A two-dimensional donor in a disc with a magnetic field and a Robin wall: local-energy bounds

In effective atomic units, H = ½(−i∇ + A)² − 1/r acts in the 2D continuum region r < 2, with ∂ψ/∂r = 0.25ψ at r = 2. The vector potential A_φ = 0.25r describes a uniform field B = 0.5. States go as e^(imφ). Bound E, the lowest level with m = 0, from both sides. Levels are counted within that sector.

Bounds are rounded outwards (lower ones down, upper ones up). Gaps come from the printed numbers.

Here ½(m/r + A_φ)² = 0.03125r².

Put r = 2x and write the radial function as f(x). On 0 < x < 1,
  Hf = [−x f″ − f′ − (4 − x³)f]/(8x).
The boundary condition is f′(1) = ½f(1). If f > 0 inside, E lies between the extremes of the local energy e = Hf/f (Barta). For e to stay finite, f needs f′(0) = −4f(0) (the cusp).

For f = a₀ + a₁x + a₂x² that means 4a₀ + a₁ = 0 and a₀ − a₁ − 3a₂ = 0, so f = 3 − 12x + 5x². It has a zero between 0 and 1/2, since f(1/2) = −7/4, and gives no bound.

Degree 7 allows:
  f = 42 − 168x + 334x² − 427x³ + 378x⁴ − 225x⁵ + 81x⁶ − 13x⁷,
  f′ = −168 + 668x − 1281x² + 1512x³ − 1125x⁴ + 486x⁵ − 91x⁶,
  f″ = 668 − 2562x + 4536x² − 4500x³ + 2430x⁴ − 546x⁵,
  8x·Hf = −664x + 2507x² − 4298x³ + 3945x⁴ − 1682x⁵ − 114x⁶ + 430x⁷ − 225x⁸ + 81x⁹ − 13x¹⁰,
  e = (−664 + 2507x − 4298x² + 3945x³ − 1682x⁴ − 114x⁵ + 430x⁶ − 225x⁷ + 81x⁸ − 13x⁹)/(336 − 1344x + 2672x² − 3416x³ + 3024x⁴ − 1800x⁵ + 648x⁶ − 104x⁷).
Expand both polynomials in x^j(1 − x)^(9 − j):
j | numerator | denominator | ratio
0 | −664 | 336 | −1.9762
1 | −3469 | 1680 | −2.0649
2 | −8146 | 4016 | −2.0284
3 | −11721 | 5880 | −1.9934
4 | −11542 | 5712 | −2.0207
5 | −7953 | 3856 | −2.0625
6 | −3760 | 1848 | −2.0346
7 | −1230 | 616 | −1.9968
8 | −281 | 136 | −2.0662
9 | −33 | 16 | −2.0625
The denominators are positive, so f has no other zero and e is a weighted mean of the ratios. Rows 8 and 0, rounded outwards, prove −2.0662 ≤ E ≤ −1.9761.

Degree 8 does better:
  f = 123 − 492x + 987x² − 1305x³ + 1261x⁴ − 902x⁵ + 458x⁶ − 146x⁷ + 22x⁸,
  f′ = −492 + 1974x − 3915x² + 5044x³ − 4510x⁴ + 2748x⁵ − 1022x⁶ + 176x⁷,
  f″ = 1974 − 7830x + 15132x² − 18040x³ + 13740x⁴ − 6132x⁵ + 1232x⁶,
  8x·Hf = −1980x + 7797x² − 14833x³ + 17014x⁴ − 11893x⁵ + 4017x⁶ + 437x⁷ − 990x⁸ + 458x⁹ − 146x¹⁰ + 22x¹¹,
  e = (−1980 + 7797x − 14833x² + 17014x³ − 11893x⁴ + 4017x⁵ + 437x⁶ − 990x⁷ + 458x⁸ − 146x⁹ + 22x¹⁰)/(984 − 3936x + 7896x² − 10440x³ + 10088x⁴ − 7216x⁵ + 3664x⁶ − 1168x⁷ + 176x⁸).
Expand both polynomials in x^j(1 − x)^(10 − j):
j | numerator | denominator | ratio
0 | −1980 | 984 | −2.0122
1 | −12003 | 5904 | −2.0330
2 | −33760 | 16752 | −2.0153
3 | −58558 | 29112 | −2.0115
4 | −68971 | 34112 | −2.0219
5 | −57233 | 28280 | −2.0238
6 | −34071 | 16928 | −2.0127
7 | −14742 | 7320 | −2.0139
8 | −4553 | 2248 | −2.0254
9 | −918 | 456 | −2.0132
10 | −97 | 48 | −2.0208
Rows 1 and 3, rounded outwards, prove −2.0331 ≤ E ≤ −2.0114. Subdivision sharpens that to −2.0209 ≤ E ≤ −2.0121, with e least near x = 0.17.

The next level in the sector is Δ ≈ 1.78 higher. Polynomials fitted to flatten e about a numerical solution's energy, checked exactly, give:
degree | lower | upper | gap/Δ | seconds
4 | −2.8 | −1.2 | 0.90 | 0.008
6 | −2.047 | −1.976 | 0.040 | 0.01
8 | −2.0201 | −2.0184 | 9.6e-4 | 0.02
10 | −2.019290 | −2.019263 | 1.5e-5 | 0.02
13 | −2.019276375 | −2.019276347 | 1.6e-8 | 0.03

At E ≈ −2.0193 the eigenfunction's series begins 1 − 4x + 8.04x² − 10.8x³ + 10.9x⁴ − 8.85x⁵, and f/123 begins 1 − 4x + 8.02x² − 10.6x³ + 10.3x⁴ − 7.33x⁵. The printed f of degree 8 has ⟨r⟩ ≈ 0.5377, against 0.5376 for the eigenfunction (both uncertified). Its bounds are 0.0049 Δ apart, while its mean energy is only 7.8e-8 Δ above E (from unrounded values).

Local-energy bounds on the lowest level at five values of m:
m | lower | upper
1 | −0.1580 | −0.1579
0 | −2.0193 | −2.0192
−1 | −0.6580 | −0.6579
−2 | −0.1251 | −0.1250
−3 | 0.6642 | 0.6643
So E lies below every level of m = 1, −1, −2 and −3.